Counting the bound states of a well between two plateaus

(a) A particle on the line has H = −d²/dx² + V with V = −(1/2) tanh⁴x − (1/2) tanh³x + 4 tanh²x (ħ²/2m = 1). How many levels E₀ < E₁ < … lie below the continuum? Also enclose the highest of them.
(b) As in (a), with V = −(1/2) tanh⁴x − tanh³x + 4 tanh²x.
(c) As in (a), with V = −(1/2) tanh⁴x − 2 tanh³x + 4 tanh²x.

Bounds are rounded outwards (lower ones down, upper ones up). Gaps and percentages come from the rounded numbers as printed.

(a) Put t = tanh x ∈ (−1, 1), so that t′ = 1 − t² and V = −t⁴/2 − t³/2 + 4t², which tends to 4 on the left and 3 on the right. The continuum starts at 3, which is also the min–max value of any level that doesn't exist.

The Rosen–Morse potential V₀ = 15t²/4 − t/2 has levels eₙ = 15/4 − (3/2 − n)² − (1/16)/(3/2 − n)² while 3/2 − n > 1/2, and a continuum from 13/4. Since
  V − V₀ + 1/4 = −t⁴/2 − t³/2 + t²/4 + t/2 + 1/4 = (t + 1)(1 − t)[(1/2)(t + 1/2)² + 1/8] ≥ 0
min–max gives E₁ ≥ 13/4 − 1/4 = 3. So there is at most one level.

Take ψ = φ = e^(x/6) (sech x)^(3/2), so that ψ′/φ = 1/6 − 3t/2. Averaging over the normalized φ², (n + 3)⟨tⁿ⁺¹⟩ = n⟨tⁿ⁻¹⟩ + (1/3)⟨tⁿ⟩, so ⟨t⟩ = 1/9, ⟨t²⟩ = 7/27, ⟨t³⟩ = 5/81 and ⟨t⁴⟩ = 97/729. Then
  kinetic = ⟨9t²/4 − t/2 + 1/36⟩ = 7/12 − 1/18 + 1/36 = 5/9
  potential = ⟨−t⁴/2 − t³/2 + 4t²⟩ = −97/1458 − 5/162 + 28/27 = 685/729
and E₀ ≤ 5/9 + 685/729 = 1090/729 < 1.4952. That is below 3, so the count is exactly one.

For real W(x), integrating ‖ψ′ + Wψ‖² by parts gives H = A†A + U, with A = d/dx + W and U = V + W′ − W². As A†A ≥ 0, E₀ ≥ inf U, and a number lies under U if the difference can be written with no negative term. With W = bt³ + at, U = −b²t⁶ − (2ab + 3b + 1/2)t⁴ − t³/2 + (−a² − a + 3b + 4)t² + a, and inf U is largest near a = 1.40 and b = −0.149. For W = 7t/5 − t³/5,
  W′ = 3t⁴/5 − 2t² + 7/5 and W² = t⁶/25 − 14t⁴/25 + 49t²/25
  U = −t⁶/25 + 33t⁴/50 − t³/2 + t²/25 + 7/5
  U − 11/8 = −t⁶/25 + 33t⁴/50 − t³/2 + t²/25 + 1/40 = (t − 1/2)²[(49/225)(t + 9/28)² + t²(1 − t)(t/25 + 2/25) + 299t²/900] + (31/1600 − t/80) ≥ 0
so E₀ ≥ 11/8 = 1.375.

So 1.3750 ≤ E₀ ≤ 1.4952, a gap of 8.0% of its binding energy (1.51). Numerically (uncertified) E₀ ≈ 1.48921. On the same scale the lower bound misses it by 7.6%, and the upper by 0.40%.

(b) Put t = tanh x ∈ (−1, 1), so that t′ = 1 − t² and V = −t⁴/2 − t³ + 4t², which tends to 9/2 on the left and 5/2 on the right. The continuum starts at 5/2, which is also the min–max value of any level that doesn't exist.

The Rosen–Morse potential V₀ = 15t²/4 − 3t/4 has levels eₙ = 15/4 − (3/2 − n)² − (9/64)/(3/2 − n)² while 3/2 − n > √6/4, and a continuum from 3. Since
  V − V₀ + 1/2 = −t⁴/2 − t³ + t²/4 + 3t/4 + 1/2 = (1 − t)[(t + 1/2)²(t/2 + 1) + (t/8 + 1/4)] ≥ 0
min–max gives E₁ ≥ 3 − 1/2 = 5/2. So there is at most one level.

Take ψ = φ = e^(x/4) (sech x)^(3/2), so that ψ′/φ = 1/4 − 3t/2. Averaging over the normalized φ², (n + 3)⟨tⁿ⁺¹⟩ = n⟨tⁿ⁻¹⟩ + (1/2)⟨tⁿ⟩, so ⟨t⟩ = 1/6, ⟨t²⟩ = 13/48, ⟨t³⟩ = 3/32 and ⟨t⁴⟩ = 55/384. Then
  kinetic = ⟨9t²/4 − 3t/4 + 1/16⟩ = 39/64 − 1/8 + 1/16 = 35/64
  potential = ⟨−t⁴/2 − t³ + 4t²⟩ = −55/768 − 3/32 + 13/12 = 235/256
and E₀ ≤ 35/64 + 235/256 = 375/256 < 1.465. That is below 5/2, so the count is exactly one.

With W = kt² + bt + a, U = −(k² + 1/2)t⁴ − (2bk + 2k + 1)t³ + (−2ak − b² − b + 4)t² + (2k − 2ab)t + b − a², and inf U is largest near a = −0.135, b = 1.41 and k = −0.220. For W = −t²/5 + 7t/5 − 17/120,
  W′ = 2t³/5 − 7t²/5 − 2t/5 + 7/5 and W² = t⁴/25 − 14t³/25 + 121t²/60 − 119t/300 + 289/14400
  U = −27t⁴/50 − t³/25 + 7t²/12 − t/300 + 19871/14400
  U − 11/8 = t²(1 − t)(27t/50 + 29/50) + t²/300 + (71/14400 − t/300) ≥ 0
so E₀ ≥ 11/8 = 1.375.

So 1.375 ≤ E₀ ≤ 1.465, a gap of 8.7% of its binding energy (1.04). Numerically (uncertified) E₀ ≈ 1.4568. On the same scale the lower bound misses it by 7.9%, and the upper by 0.79%.

(c) Put t = tanh x ∈ (−1, 1), so that t′ = 1 − t² and V = −t⁴/2 − 2t³ + 4t², which tends to 11/2 on the left and 3/2 on the right. The continuum starts at 3/2, which is also the min–max value of any level that doesn't exist.

The Rosen–Morse potential V₀ = 2t² has levels eₙ = 2 − (1 − n)² while 1 − n > 0, and a continuum from 2. Since
  V − V₀ + 1/2 = −t⁴/2 − 2t³ + 2t² + 1/2 = (1 − t)[(1/8)(t + 2)² + t²(t/2 + 19/8)] ≥ 0
min–max gives E₁ ≥ 2 − 1/2 = 3/2. So there is at most one level.

Take ψ = φ = e^(x/2) sech x, so that ψ′/φ = 1/2 − t. Averaging over the normalized φ², (n + 2)⟨tⁿ⁺¹⟩ = n⟨tⁿ⁻¹⟩ + ⟨tⁿ⟩, so ⟨t⟩ = 1/2, ⟨t²⟩ = 1/2, ⟨t³⟩ = 3/8 and ⟨t⁴⟩ = 3/8. Then
  kinetic = ⟨t² − t + 1/4⟩ = 1/2 − 1/2 + 1/4 = 1/4
  potential = ⟨−t⁴/2 − 2t³ + 4t²⟩ = −3/16 − 3/4 + 2 = 17/16
and E₀ ≤ 1/4 + 17/16 = 21/16 < 1.313. That is below 3/2, so the count is exactly one.

With W = kt² + bt + a, U = −(k² + 1/2)t⁴ − (2bk + 2k + 2)t³ + (−2ak − b² − b + 4)t² + (2k − 2ab)t + b − a², and inf U is largest near a = −0.291, b = 1.31 and k = −0.475. For W = −t²/2 + 13t/10 − 1/4,
  W′ = t³ − 13t²/10 − t + 13/10 and W² = t⁴/4 − 13t³/10 + 97t²/50 − 13t/20 + 1/16
  U = −3t⁴/4 + 3t³/10 + 19t²/25 − 7t/20 + 99/80
  U − 19/16 = −3t⁴/4 + 3t³/10 + 19t²/25 − 7t/20 + 1/20 = (t − 1/5)²[(3/4)(t + 1)(1 − t) + 7/464] + (289/11600)(t − 15/17)² ≥ 0
so E₀ ≥ 19/16 > 1.187.

So 1.187 ≤ E₀ ≤ 1.313, a gap of 59% of its binding energy (0.215). Numerically (uncertified) E₀ ≈ 1.2854. On the same scale the lower bound misses it by 46%, and the upper by 13%.